Ground-state conditions on ⟨X⟩ for the transverse-field Ising ferromagnet on the bond-decorated tungsten carbide net, h = 3.5

Spins 1/2 with Pauli matrices X, Y, Z sit on the infinite tungsten carbide net with an extra site on every bond. Its 3D cell has eight sites (A1, A2, B1 to B6), and B5(0,1,1) is B5 shifted by (0,1,1) cells. Each cell's twelve bonds are equivalent, with J = −1: A1–B1, A1–B2, A1–B3, A1–B4, A1–B5(0,1,1), A1–B6(−1,0,0), A2–B1, A2–B2(0,0,−1), A2–B3(1,0,−1), A2–B4(0,−1,0), A2–B5, A2–B6.
H = Σ J ZᵢZⱼ − h Σ Xᵢ counts each bond once, with h = 3.5. Bound x(A), the mean of ⟨X⟩ over the A sites, from both sides, for every periodic state that has the least energy per site, e.

Bounds and ranges are rounded outwards (lower ends down, upper ends up). Widths and percentages come from the printed numbers.

Let z be the mean of ⟨ZZ⟩ over the bonds and x(A), x(B) those of ⟨X⟩ over each letter's sites. Then e = −1.5 z − 0.875 x(A) − 2.625 x(B). A ground state is stationary, ⟨[H, O]⟩ = 0 for any local O. It is also stable, ⟨P†[H, P]⟩ ≥ 0, as no local operator P can lower its energy (Bratteli–Kishimoto–Robinson). Both conditions are linear in the state, so they survive averaging over symmetries.

Call A1 site 0 and its neighbours B1, B2, B3, B4, B6(−1,0,0), B5(0,1,1) sites 1 to 6. Then
  [H, Z₀]/2i = 3.5 Y₀
  [H, Y₀]/2i = −3.5 Z₀ + X₀Z₁ + X₀Z₂ + X₀Z₃ + X₀Z₄ + X₀Z₅ + X₀Z₆
For P = aZ₀ + ibY₀, stability reads a²(3.5 x(A)) + 2ab(3.5) + b²(3.5 x(A) + 6z) ≥ 0 for all real a and b. So x(A) > 0 and, since |⟨ZZ⟩| ≤ 1, the determinant gives 3.5 x(A)² + 6x(A) ≥ 3.5. That alone proves x(A) ≥ 0.459.
Stationarity of Y₀Z₁, with equivalent strings merged, is
  x(A) + 3.5 ⟨Y₀Y₁⟩ − 3.5 z + ⟨X₀Z₁Z₂⟩ + 2⟨X₀Z₁Z₃⟩ + 2⟨X₀Z₁Z₄⟩ = 0.

Any state bounds e from above. These repeat a unit along the given cell vectors, perhaps with commuting or disjoint gates on top, so that interval arithmetic can evaluate them on the infinite lattice.
optimized unit | repeated by | e ≤
eight unentangled spins | (1,0,0) (0,1,0) (0,0,1) | −3.5 + 10⁻⁶
eight spins with 12 commuting gates exp(−iθSᶻSᶻ), one a bond, in local axes | (1,0,0) (0,1,0) (0,0,1) | −3.6060
one 16-site cluster | (1,1,−1) (1,0,0) (0,1,1) | −3.5723
one 16-site cluster joined by four 4-site gates | (1,1,−1) (1,0,0) (0,1,1) | −3.6076

The matrix ⟨P†Q⟩ over any list of operators is positive semidefinite in every state. A ground state averaged over symmetries keeps its energy, so entries can be equated under translations and 24 point operations, and many vanish or coincide by spin symmetries and time reversal. Optimizing over the remaining entries, or moments, is a semidefinite program, whose dual certificate is verified in interval arithmetic. Lists are centred on A1 and B1, with 1 included, and reach is the sum of an operator's sites' distances from the centre, in bonds. This positivity uses X, Y, Z to reach 3 (129+69); H's own bond strings to reach 3 (12+12); other Pauli strings on bonds to reach 1 (48+16); products of spins two steps apart to reach 2 (189+99). Stability uses X, Y, Z to reach 2 (39+39); bond strings to reach 1 (54+18). The equations come from those short products O of two listed operators whose commutator needs no new moment. Each row minimizes and maximizes x(A), and also e where no trial energy is assumed.
row | constraints | moments | equations | x(A) | width, of the possible 2 | e | seconds for x(A)
1 | positivity, and e at most the unentangled state's | 1172 | 0 | 0.664 to 1.000 | 17% | ≥ −3.6108 | 5
2 | positivity, and e at most the best trial state's | 1172 | 0 | 0.907 to 0.955 | 2.4% | ≥ −3.6108 | 5
3 | positivity and stationarity, with no trial state | 1172 | 28 | −0.990 to 0.990 | 99% | −3.6107 to 3.6107 | 3
4 | row 3, and stability for P on one site | 1172 | 28 | 0.811 to 0.941 | 6.5% | −3.6107 to −3.5065 | 4
5 | row 3, and stability for sums of one-site operators | 1191 | 42 | 0.906 to 0.939 | 1.7% | −3.6107 to −3.5922 | 4
6 | row 5, with bond strings in those sums | 1311 | 78 | 0.932 to 0.938 | 0.30% | −3.6107 to −3.6092 | 6
7 | row 6 without stationarity | 1311 | 0 | 0.927 to 0.939 | 0.60% | −3.6108 to −3.6090 | 7
8 | row 6, and e at most the best trial state's | 1311 | 78 | 0.932 to 0.938 | 0.30% | ≥ −3.6107 | 8
9 | row 8 with longer lists | 3516 | 239 | 0.934 to 0.937 | 0.15% | ≥ −3.6103 | 65

Row 9 takes X, Y, Z to reach 4 (189+207); H's own bond strings to reach 5 (42+22); other Pauli strings on bonds to reach 3 (96+96) for positivity and X, Y, Z to reach 3 (129+69) for stability. The trial energy alone (row 2) leaves a window of 0.048, stability and stationarity alone (row 6) leave 0.006, and together (row 8) they leave 0.006. With no wavefunction at all, the conditions prove e ≤ −3.6092, which beats every trial state here.

The rows' certificates aren't printed. Row 9 gives the best lower bound on e, and row 6 the best upper one. So −3.6103 ≤ e ≤ −3.6092. Quantum Monte Carlo on 1728 sites at temperature 1/10 gives an uncertified −3.6100 ± 0.0009.
The result is 0.934 ≤ x(A) ≤ 0.937, from row 9. The unentangled state has 1.000, which is ruled out, and the best trial state has 0.940, which is ruled out. Row 8 also bounds other symmetry-averaged means:
mean | proved range
z | 0.148 to 0.156
x(B) | 0.975 to 0.978
ZZ on A1–A2 (2 steps apart) | 0.027 to 0.052
ZZ on A1–B6 (3 steps apart) | −0.001 to 0.025
ZZ on A1–B1(0,0,1) (3 steps apart) | −0.004 to 0.028
ZZ on A1–A1(1,0,0) (4 steps apart) | −0.032 to 0.058

At other fields, row 6 needs no trial state to give:
h | x(A) | e | width of e's range, relative to its lower end
0.5 | 0.086 to 0.480 | −1.5517 to −0.8554 | 45%
1.5 | 0.331 to 0.738 | −1.9414 to −1.7237 | 11%
2.5 | 0.742 to 0.881 | −2.6699 to −2.6497 | 0.76%
4.5 | 0.961 to 0.963 | −4.5848 to −4.5844 | 0.0087%
5.5 | 0.974 to 0.975 | −5.5690 to −5.5688 | 0.0036%
7.5 | 0.986 to 0.987 | −7.5504 to −7.5502 | 0.0026%